Bounds on the magnetization curve of the spin-1/2 Heisenberg antiferromagnet on the staggered dimer cubic lattice, J = (2/3, 1, 1/3)

Spins 1/2 sit on the infinite staggered dimer cubic lattice. Its 3D cell has two sites (A1, A2), and A2(−1,1,1) is A2 shifted by (−1,1,1) cells. Each cell's six bonds form three symmetry classes:
class 1, J₁ = 2/3: A1–A2 (making dimers)
class 2, J₂ = 1: A1–A2(−1,1,1) (making dimers)
class 3, J₃ = 1/3: A1–A2(−1,0,0), A1–A2(0,0,1), A1–A2(−1,1,0), A1–A2(0,1,1) (making sheets)
H = Σ J Sᵢ·Sⱼ − h Σ Sᶻᵢ counts each bond once, with ħ = 1. Bound the ground-state energy per site e at every h ≥ 0, and the field h* at which all spins become polarized.

Decimal bounds and ranges are rounded outwards (lower ends down, upper ends up). Gaps come from the rounded bounds.

Let c₁, c₂, c₃ be the mean of ⟨S·S⟩ over each class, and m that of ⟨Sᶻ⟩. Then e = (1/3)c₁ + (1/2)c₂ + (2/3)c₃ − hm. A piece with total spin T has Tᶻ ≤ T, so any rising line under its levels, plotted against T, is an operator inequality in Tᶻ. Averaged over the piece's symmetry copies, it holds for these means in any state. S₁, S₂, … are a piece's spins as listed, and a sum of spins shares its letter with its quantum number.

The bond A1–A2 has levels −3/4, 1/4 at T = 0, 1, so c₁ ≥ max[−3/4, 2m − 3/4].
The bond A1–A2(−1,1,1) likewise gives c₂ ≥ max[−3/4, 2m − 3/4].
The bond A1–A2(−1,0,0) likewise gives c₃ ≥ max[−3/4, 2m − 3/4].
(a) On the four-arm star {A1, A2, A2(−1,0,0), A2(0,0,1), A2(−1,1,1)}, K = S₂+S₃+S₄+S₅ and T = S₁+K give S₁·K = (1/2)T(T+1) − (1/2)K(K+1) − 3/8. Its lowest level for each T is −1, −3/2, 1 at T = 1/2, 3/2, 5/2, and Tᶻ averages to 5m. So
  c₁ + c₂ + 2c₃ ≥ max[−3/2, (25/2)m − 21/4].
(b) On the square {A1, A1(1,0,0), A2, A2(0,1,1)} (opposite corners first), K = S₁+S₂, L = S₃+S₄ and T = K+L give K·L = (1/2)T(T+1) − (1/2)L(L+1) − (1/2)K(K+1). Its lowest level for each T is −2, −1, 1 at T = 0, 1, 2, and Tᶻ averages to 4m. So
  c₁ + c₂ + 2c₃ ≥ max[−2, 4m − 2, 8m − 3].

Minimizing e under these, with c₁ ≤ 1/4, c₂ ≤ 1/4, c₃ ≤ 1/4 and |m| ≤ 1/2, gives a broken line:
h | optimal c₁, c₂, c₃ | optimal m | e ≥
0 to 1/3 | 1/4, −3/4, −1/2 | 0 | −5/8
1/3 to 5/3 | 0, −1/2, −1/2 | 1/8 | −7/12 − (1/8)h
5/3 to 3 | −1/4, −1/4, −1/4 | 1/4 | −3/8 − (1/4)h
above 3 | 1/4, 1/4, 1/4 | 1/2 | 3/8 − (1/2)h
As e is concave in h, and its slope is at least −1/2, only the corners need proof, each by a positive combination of the inequalities:
  h = 0: e = (1/6)c₂ + (1/3)(c₁ + c₂ + 2c₃) ≥ −1/8 − 1/2 = −5/8
  h = 1/3: e = (1/6)(c₂ − 2m) + (1/3)(c₁ + c₂ + 2c₃) ≥ −1/8 − 1/2 = −5/8
  h = 5/3: e = (1/6)(c₂ − 2m) + (1/3)(c₁ + c₂ + 2c₃ − 4m) ≥ −1/8 − 2/3 = −19/24
  h = 3: e = (1/3)(c₁ − 2m) + (1/2)(c₂ − 2m) + (2/3)(c₃ − 2m) ≥ −1/4 − 3/8 − 1/2 = −9/8

Trial states give upper bounds. In the cone state the spins have azimuth 0° at A1, 180° at A2 in every cell, and one polar angle θ. So e ≤ −(3/8) sin²θ + (3/8) cos²θ − (1/2)h cos θ, which is least at cos θ = (1/3)h, up to 1.
State 1 has A1 down and the rest up: c₁ = −1/4, c₂ = −1/4, c₃ = −1/4 and m = 0, so e ≤ −3/8.
State 2 has all spins up: c₁ = 1/4, c₂ = 1/4, c₃ = 1/4 and m = 1/2, so e ≤ 3/8 − (1/2)h.

The pieces are added one at a time below. Gaps are relative to 0.375, the size of the trial energy at h = 0. The last column is what the inequalities allow once e is at most the trial energy, before that is rounded.
h | e ≥ from bonds | with (a) | with (b) | e ≤ | gap | m over its saturated value
0 | −1.125 | −0.625 | −0.625 | −0.375 (state 1) | 67% | ≤ 0.50
0.5 | −1.125 | −0.657 | −0.646 | −0.395 (cone) | 67% | ≤ 0.59
1 | −1.125 | −0.750 | −0.709 | −0.458 (cone) | 67% | ≤ 0.67
1.5 | −1.125 | −0.844 | −0.771 | −0.562 (cone) | 56% | ≤ 0.75
2 | −1.125 | −0.938 | −0.875 | −0.708 (cone) | 45% | 0.10 to 0.84
2.5 | −1.125 | −1.032 | −1.000 | −0.895 (cone) | 28% | 0.25 to 0.92

Above h = 3 the lower bound equals the polarized state's energy, so h* ≤ 3. The cone is lower than that state up to h = 3. So h* = 3 exactly.